Two equal rooms joined by two doors

The hard box 0 < x < 10, 0 < y < 6 has a thin hard wall at x = 5, open for 0 < y < 2 and 3 < y < 4. Bound the lowest levels of the continuum −∇².

Bounds, including those on the lowest level's shift, are rounded outwards (lower ones down, upper ones up). Gaps and the shift come from the printed numbers.

Without the wall, the first levels are 17π²/450 = 0.3729 and 61π²/900 = 0.6689399. With the doors shut, the first is 61π²/900 = 0.6689399. At energy E, the mode sin qy with q = mπ/6 has κ = √(q² − E), and with unit value at the wall and zero at both ends, its slope drops there by D = 2κ coth 5κ.

Weinstein's method lowers the levels by relaxing ψ = 0 on the wall to the single condition ∫gψ dy = 0. Take g = 6 on (2, 2.25), 3 on (2.25, 2.75), 6 on (2.75, 3), 6 on (4, 4.25) and 1 on (4.25, 6), so that G = ∫g sin qy dy = [6 cos(2q) − 3 cos(9q/4) + 3 cos(11q/4) − 6 cos(3q) + 6 cos(4q) − 5 cos(17q/4) − cos(6q)]/q. At E = 0.619:

m | κ | D | G | G²/D ≤
1 | 0.587234i | −5.637 | 6.2783 | −6.992
2 | 0.6911 | 1.385 | −0.461 | 0.154
3 | 1.3596 | 2.719 | −1.2706 | 0.594
4 | 1.941 | 3.882 | −2.8991 | 2.166
5 | 2.497 | 4.994 | −0.228 | 0.011
6 | 3.0415 | 6.083 | 2.935 | 1.417
7 | 3.580 | 7.160 | 1.289 | 0.233
8 | 4.114 | 8.228 | −2.626 | 0.839
9 | 4.646 | 9.292 | 0.638 | 0.044
10 | 5.177 | 10.35 | 0.178 | 0.004

The later terms add at most 1.478, for a total of at most −0.052. A negative total means that the constraint removes the one level below E, so λ₁ ≥ 0.619. From above, let ψ solve −∇²ψ = Eψ in each room. Across the doors it is piecewise linear, with 0 at the ends and 5 at 1, 6 at 1.5 and 6 at 3.5. Its transform is F = [3 sin(q) + 14 sin(3q/2) − 12 sin(2q) − 12 sin(3q) + 24 sin(7q/2) − 12 sin(4q)]/q². At E = 0.635:

m | κ | D | F | F²D ≤
1 | 0.600703i | −8.6456 | 6.5551 | −371.4
2 | 0.6794 | 1.362 | 4.193 | 24.0
3 | 1.3537 | 2.707 | 3.213 | 28.0
4 | 1.937 | 3.874 | 5.331 | 110.1
5 | 2.494 | 4.988 | 0.962 | 4.7
6 | 3.039 | 6.078 | −3.850 | 90.1
7 | 3.5775 | 7.155 | −1.040 | 7.8
8 | 4.1123 | 8.225 | 1.037 | 8.9
9 | 4.6445 | 9.289 | −0.994 | 9.2
10 | 5.175 | 10.35 | −0.022 | 0.1

The later terms add at most 83.8, for a total of at most −4.7. This has the sign of ∫|∇ψ|² − Eψ², so λ₁ ≤ 0.635. With several functions of each kind the sums become matrices, whose negative eigenvalues count the levels. The first row below starts afresh, with a constant g on each piece of wall and a single hat function in each door, and later rows subdivide these, most finely near the wall's tips. Levels that the first row already fixes to within 0.05% are left out.

functions g, ψ | λ₁ | λ₃ | λ₅ | λ₁'s gap/shift | time
2, 2 | 0.607 to 0.640 | 1.371 to 1.432 | 1.60 to 1.73 | 76% | 0.1 s
8, 6 | 0.6215 to 0.6296 | 1.400 to 1.412 | 1.660 to 1.690 | 19% | 0.1 s
15, 13 | 0.6242 to 0.6263 | 1.404 to 1.408 | 1.670 to 1.678 | 4.8% | 0.2 s
32, 30 | 0.62514 to 0.62532 | 1.405 to 1.406 | 1.673 to 1.675 | 0.41% | 0.3 s

The shift of λ₁ from the shut room is 0.04361 to 0.04380, and the table divides by the first. This shift is also the splitting from the lowest odd state, since that ignores the doors.